Local energies for Rydberg atoms with blockade on a graph of six sites and eleven bonds

The bonds ⟨ij⟩ are 1–2, 1–3, 1–4, 2–4, 2–5, 3–4, 3–5, 3–6, 4–5, 4–6, 5–6. Each atom is 0 or 1 (excited, at energy δ), and bonded atoms are never both excited. Each allowed flip has amplitude −g. Enclose the lowest eigenvalue E₀ for
  (a) g = 1 on sites 1, 2, 4 and 2 elsewhere; δ = −4 on sites 1, 2, 6 and −6 elsewhere
  (b) g = 3 on site 6 and 1 elsewhere; δ = 1 on sites 1, 2 and −4 elsewhere
  (c) g = 1; δ = 0

Bounds are rounded outwards (lower ones down, upper ones up). Percentages come from the rounded numbers as printed.

(a) No off-diagonal element is positive, so by Perron–Frobenius some ground state is nonnegative and has every symmetry. Up to the site permutation (1 2)(3 5), the amplitudes (with their weights) are ψ₁ on 000000 (1), ψ₂ on 100000 (2), ψ₃ on 001000 (2), ψ₄ on 000100 (1), ψ₅ on 000001 (1), ψ₆ on 100010 (2), ψ₇ on 100001 (2). The weight w counts the configurations that share an amplitude. H is symmetric for the squared norm Σ wψ², and ⟨H⟩ = Σ wψ(Hψ)/Σ wψ². On the amplitudes, H acts as
  (Hψ)₁ = −2ψ₂ − 4ψ₃ − ψ₄ − 2ψ₅
  (Hψ)₂ = −ψ₁ − 4ψ₂ − 2ψ₆ − 2ψ₇
  (Hψ)₃ = −2ψ₁ − 6ψ₃ − ψ₆
  (Hψ)₄ = −ψ₁ − 6ψ₄
  (Hψ)₅ = −2ψ₁ − 4ψ₅ − 2ψ₇
  (Hψ)₆ = −2ψ₂ − ψ₃ − 10ψ₆
  (Hψ)₇ = −2ψ₂ − ψ₅ − 8ψ₇
The row sums are −9, −9, −9, −7, −8, −13, −11, so E₀ ≥ −13 (Gershgorin).

For any positive ψ, the lowest level is a weighted average of the entry-by-entry ratios Hψ/ψ, as the overlap of ψ with that nonnegative ground state shows. So the least ratio is a lower bound (Barta), while ⟨H⟩ is an upper bound. ψ = (2, 3, 2, 1, 2, 6, 3) gives Hψ = (−19, −32, −22, −8, −18, −68, −32), with ratios of about −9.5, −10.67, −11, −8, −9, −11.33, −10.67. The least gives E₀ ≥ −34/3 ≥ −11.3334, and ⟨H⟩ = (−38 − 192 − 88 − 8 − 36 − 816 − 192)/(4 + 18 + 8 + 1 + 4 + 72 + 18) = −10.96.

ψ = (4, 7, 5, 1, 3, 17, 6) gives Hψ = (−41, −78, −55, −10, −32, −189, −65), with ratios of about −10.25, −11.14, −11, −10, −10.67, −11.12, −10.83. The least gives E₀ ≥ −78/7 ≥ −11.1429, and ⟨H⟩ = (−164 − 1092 − 550 − 10 − 96 − 6426 − 780)/(16 + 98 + 50 + 1 + 9 + 578 + 72) = −4559/412 ≤ −11.0655.

ψ = (17, 33, 23, 4, 13, 82, 26) gives Hψ = (−188, −365, −254, −41, −138, −909, −287), with ratios of about −11.06, −11.06, −11.04, −10.25, −10.62, −11.09, −11.04. The least gives E₀ ≥ −909/82 ≥ −11.0854, and ⟨H⟩ = (−3196 − 24090 − 11684 − 164 − 1794 − 149076 − 14924)/(289 + 2178 + 1058 + 16 + 169 + 13448 + 1352) ≤ −11.0712.

Hence −11.0854 ≤ E₀ ≤ −11.0712, a gap of 1.3% of the trial energy's depth below the best unsymmetrized configuration (at −10). Numerically (uncertified) E₀ ≈ −11.0719, so the lower bound has 95% of the slack.

(b) Now
  (Hψ)₁ = −2ψ₂ − 2ψ₃ − ψ₄ − 3ψ₅
  (Hψ)₂ = −ψ₁ + ψ₂ − ψ₆ − 3ψ₇
  (Hψ)₃ = −ψ₁ − 4ψ₃ − ψ₆
  (Hψ)₄ = −ψ₁ − 4ψ₄
  (Hψ)₅ = −3ψ₁ − 4ψ₅ − 2ψ₇
  (Hψ)₆ = −ψ₂ − ψ₃ − 3ψ₆
  (Hψ)₇ = −3ψ₂ − ψ₅ − 3ψ₇
The row sums are −8, −4, −6, −5, −9, −5, −7, so E₀ ≥ −9.

ψ = (4, 2, 2, 2, 6, 1, 3) gives Hψ = (−28, −12, −13, −12, −42, −7, −21), with ratios −7, −6, −6.5, −6, −7, −7, −7. The least gives E₀ ≥ −7, and ⟨H⟩ = (−112 − 48 − 52 − 24 − 252 − 14 − 126)/(16 + 8 + 8 + 4 + 36 + 2 + 18) = −157/23 ≤ −6.8260.

ψ = (52, 23, 23, 19, 82, 12, 39) gives Hψ = (−357, −158, −156, −128, −562, −82, −268), with ratios of about −6.87, −6.87, −6.78, −6.74, −6.85, −6.83, −6.87. The least gives E₀ ≥ −268/39 ≥ −6.8718, and ⟨H⟩ = (−18564 − 7268 − 7176 − 2432 − 46084 − 1968 − 20904)/(2704 + 1058 + 1058 + 361 + 6724 + 288 + 3042) ≤ −6.8523.

Hence −6.8718 ≤ E₀ ≤ −6.8523, a gap of 0.68% of the trial energy's depth below the best unsymmetrized configuration (at −4). Numerically E₀ ≈ −6.8527, so the lower bound has 98% of the slack.

(c) Now
  (Hψ)₁ = −2ψ₂ − 2ψ₃ − ψ₄ − ψ₅
  (Hψ)₂ = −ψ₁ − ψ₆ − ψ₇
  (Hψ)₃ = −ψ₁ − ψ₆
  (Hψ)₄ = −ψ₁
  (Hψ)₅ = −ψ₁ − 2ψ₇
  (Hψ)₆ = −ψ₂ − ψ₃
  (Hψ)₇ = −ψ₂ − ψ₅
The row sums are −6, −3, −2, −1, −3, −2, −2, so E₀ ≥ −6.

ψ = (6, 3, 3, 2, 3, 2, 2) gives Hψ = (−17, −10, −8, −6, −10, −6, −6), with ratios of about −2.83, −3.33, −2.67, −3, −3.33, −3, −3. The least gives E₀ ≥ −10/3 ≥ −3.3334, and ⟨H⟩ = (−102 − 60 − 48 − 12 − 30 − 24 − 24)/(36 + 18 + 18 + 4 + 9 + 8 + 8) = −300/101 ≤ −2.9702.

ψ = (20, 12, 9, 7, 12, 7, 8) gives Hψ = (−61, −35, −27, −20, −36, −21, −24), with ratios of about −3.05, −2.92, −3, −2.86, −3, −3, −3. The least gives E₀ ≥ −3.05, and ⟨H⟩ = (−1220 − 840 − 486 − 140 − 432 − 294 − 384)/(400 + 288 + 162 + 49 + 144 + 98 + 128) = −3796/1269 ≤ −2.9913.

ψ = (38, 22, 17, 13, 23, 13, 15) gives Hψ = (−114, −66, −51, −38, −68, −39, −45), with ratios of about −3, −3, −3, −2.92, −2.96, −3, −3. The least gives E₀ ≥ −3, and ⟨H⟩ = (−4332 − 2904 − 1734 − 494 − 1564 − 1014 − 1350)/(1444 + 968 + 578 + 169 + 529 + 338 + 450) = −1116/373 ≤ −2.9919.

Hence −3 ≤ E₀ ≤ −2.9919, a gap of 0.27% of the trial energy's depth below the best unsymmetrized configuration (at 0). Numerically E₀ ≈ −2.99208, so the lower bound has 98% of the slack.